A one-dimensional cluster ABCD with contact forces

The real line holds one particle A of mass 4, one particle B of mass 1, one particle C of mass 2 and one particle D of mass 1. H = Σpᵢ²/2mᵢ + Σgᵢⱼδ(xᵢ − xⱼ) over six pairs (ħ = 1), where g(AB) = −2, g(AC) = −1, g(AD) = −1, g(BC) = 1, g(BD) = −4 and g(CD) = −2. Is ABCD stable, and where is the bottom E of its spectrum?

Decimal bounds, including those on the margin of stability, are rounded outwards (lower ones down, upper ones up). Percentages come from the printed bounds.

A pair of reduced mass μ has the cusp exp(−κ|x|), with κ = −μg: κ(AB) = 2 × 4/5 = 8/5, κ(AC) = 1 × 4/3 = 4/3, κ(AD) = 1 × 4/5 = 4/5, κ(BC) = −1 × 2/3 = −2/3, κ(BD) = 4 × 1/2 = 2 and κ(CD) = 2 × 2/3 = 4/3. So AB is bound at −½ × 8/5 × 2 = −8/5, AC is bound at −½ × 4/3 × 1 = −2/3, AD is bound at −½ × 4/5 × 1 = −2/5, BD is bound at −½ × 2 × 4 = −4 and CD is bound at −½ × 4/3 × 2 = −4/3.

Hall–Post: the internal kinetic energy is the sum of the pairs' relative ones with weights (mᵢ + mⱼ)/8, and each weight divides that pair's energy. Dropping the BC repulsion leaves E ≥ −(8/5)/(5/8) − (2/3)/(3/4) − (2/5)/(5/8) − 4/(1/4) − (4/3)/(3/8) = −1064/45 ≥ −23.6445.

Barta: E is at least the least Hψ/ψ of any positive ψ. The product ψ of the six cusps cancels every δ, and decays in each gap at the rate a = Σκ of the pairs spanning it. With vᵢ = −∂ᵢ ln ψ/mᵢ, the twelve orderings up to reflection have
ordering | a | v | Hψ/ψ = −Σ½mv² | probability
ABCD | 56/15, 52/15, 62/15 | −14/15, 4/15, −1/3, 62/15 | −2347/225 | 0.0542
ABDC | 56/15, 52/15, 2 | −14/15, 4/15, 22/15, 1 | −289/75 | 0.1121
ACBD | 56/15, 46/15, 62/15 | −14/15, 1/3, −16/15, 62/15 | −2467/225 | 0.0613
ACDB | 56/15, 46/15, 44/15 | −14/15, 1/3, 2/15, 44/15 | −1387/225 | 0.0864
ADBC | 56/15, 94/15, 2 | −14/15, −38/15, 64/15, 1 | −1129/75 | 0.0620
ADCB | 56/15, 94/15, 44/15 | −14/15, −38/15, 5/3, 44/15 | −2707/225 | 0.0423
BACD | 44/15, 52/15, 62/15 | −44/15, −2/15, −1/3, 62/15 | −2923/225 | 0.0690
BADC | 44/15, 52/15, 2 | −44/15, −2/15, 22/15, 1 | −481/75 | 0.1427
BCAD | 44/15, 94/15, 62/15 | −44/15, −5/3, 8/15, 62/15 | −3643/225 | 0.0382
BDAC | 44/15, 46/15, 2 | −44/15, −2/15, 4/15, 1 | −409/75 | 0.1613
CABD | 2, 46/15, 62/15 | −1, −4/15, −16/15, 62/15 | −769/75 | 0.1145
CBAD | 2, 94/15, 62/15 | −1, −64/15, 8/15, 62/15 | −1441/75 | 0.0560
The least value, in CBAD, proves E ≥ −1441/75 ≥ −19.2134. The probabilities go as 1/Πa, and averaging with their unrounded values gives E ≤ −9.2042.

The v need not be a gradient. Squaring ∂ᵢ + mᵢvᵢ proves E ≥ −max Σ½mv² whenever the separation speeds of two neighbours, before and after their exchange, add up to at least −2g: 4 for AB, 2 for AC, 2 for AD, −2 for BC, 8 for BD and 4 for CD. The optimum rounds to this, with v reversed and negated in mirror images.
ordering | v | Σ½mv²
ABCD | −0.95, 0.57, −0.38, 3.97 | 9.9923
ABDC | −1.34, −0.68, 2.24, 1.89 | 9.9033
ACBD | −0.97, 0.34, −0.71, 3.92 | 9.93265
ACDB | −1.1, 0.01, 0.49, 3.86 | 9.98995
ADBC | −0.93, −1.45, 3.63, 0.78 | 9.9779
ADCB | −1.03, −1.82, 1.7, 2.55 | 9.91925
BACD | −2.65, −0.17, −0.11, 3.57 | 9.9536
BADC | −3.58, −0.24, 1.29, 1.61 | 9.94755
BCAD | −2.05, −1.49, 0.45, 3.24 | 9.97515
BDAC | −4, −0.08, 0.39, 1.28 | 9.9458
CABD | −1.14, −0.45, −0.02, 4.06 | 9.9466
CBAD | −0.63, −3.19, 0.38, 2.9 | 9.97875
In BDAC, for instance, BD has 3.92 + 4.08 = 8 with DBAC, DA has 0.47 + 1.53 = 2 with BADC and AC has 0.89 + 1.11 = 2 with BDCA. Hence E ≥ −9.9923.

For an upper bound, let the rate in a gap depend freely on the two groups that it separates: a = 4.1 for A–BCD, 3.3 for B–ACD, 2.5 for C–ABD, 3.8 for D–ABC, 4.1 for AB–CD, 3.6 for AC–BD and 5.9 for AD–BC.
ordering | probability, rounded to sum to 1 | v | Σ½mv² | contacts Σga
ABCD | 0.0626 | −1.025, 0, 0.15, 3.8 | 9.344 | −8.2 + 4.1 − 7.6 = −11.7
ABDC | 0.0951 | −1.025, 0, 1.6, 1.25 | 4.944 | −8.2 − 16.4 − 5 = −29.6
ACBD | 0.0713 | −1.025, 0.25, −0.2, 3.8 | 9.404 | −4.1 + 3.6 − 15.2 = −15.7
ACDB | 0.0821 | −1.025, 0.25, 0.3, 3.3 | 7.654 | −4.1 − 7.2 − 13.2 = −24.5
ADBC | 0.0661 | −1.025, −1.8, 3.4, 1.25 | 11.06 | −4.1 − 23.6 + 2.5 = −25.2
ADCB | 0.0501 | −1.025, −1.8, 1.3, 3.3 | 10.86 | −4.1 − 11.8 + 3.3 = −12.6
BACD | 0.0777 | −3.3, −0.2, 0.15, 3.8 | 12.77 | −6.6 − 4.1 − 7.6 = −18.3
BADC | 0.1182 | −3.3, −0.2, 1.6, 1.25 | 8.368 | −6.6 − 4.1 − 5 = −15.7
BCAD | 0.0540 | −3.3, −1.3, 0.525, 3.8 | 14.91 | 3.3 − 5.9 − 3.8 = −6.4
BDAC | 0.1346 | −3.3, −0.3, 0.275, 1.25 | 7.204 | −13.2 − 3.6 − 2.5 = −19.3
CABD | 0.1169 | −1.25, −0.275, −0.2, 3.8 | 8.954 | −2.5 − 7.2 − 15.2 = −24.9
CBAD | 0.0713 | −1.25, −3.4, 0.525, 3.8 | 15.11 | 2.5 − 11.8 − 3.8 = −13.1
The unrounded entries give E ≤ −9.5314, and sums of 3, 8 and 24 such functions give −9.5833, −9.6469 and −9.6719 (1.0 s).

Against E ≤ −9.6719, relative gaps are 144% for Hall–Post, 99% for Barta and 2.9% for the unrounded v, whose bound is −9.9557 (30 ms). Dropping the BC repulsion lowers that to −11.142. Uncertified, the optimum's multipliers (and the trial state) give probability 0.116 (0.126) to BDAC, 0.114 (0.119) to CABD and 0.105 (0.113) to BADC, the trial state's three likeliest orderings, while ⟨δ⟩ is 2.18 (2.14) for AB, 1.75 (1.84) for AC, 1.97 (1.95) for AD, 0.94 (1.12) for BC, 2.30 (2.25) for BD and 1.80 (1.69) for CD.

The same bound on the fragments gives thresholds of at least −7.5656 for C + ABD, at least −5.1114 for A + BCD, −14/3 for AC + BD, at least −3.1640 for B + ACD, −44/15 for AB + CD, at least −1.8367 for D + ABC and −2/5 for AD + BC. So ABCD is stable, by at least 2.1063, or about 22% of |E|.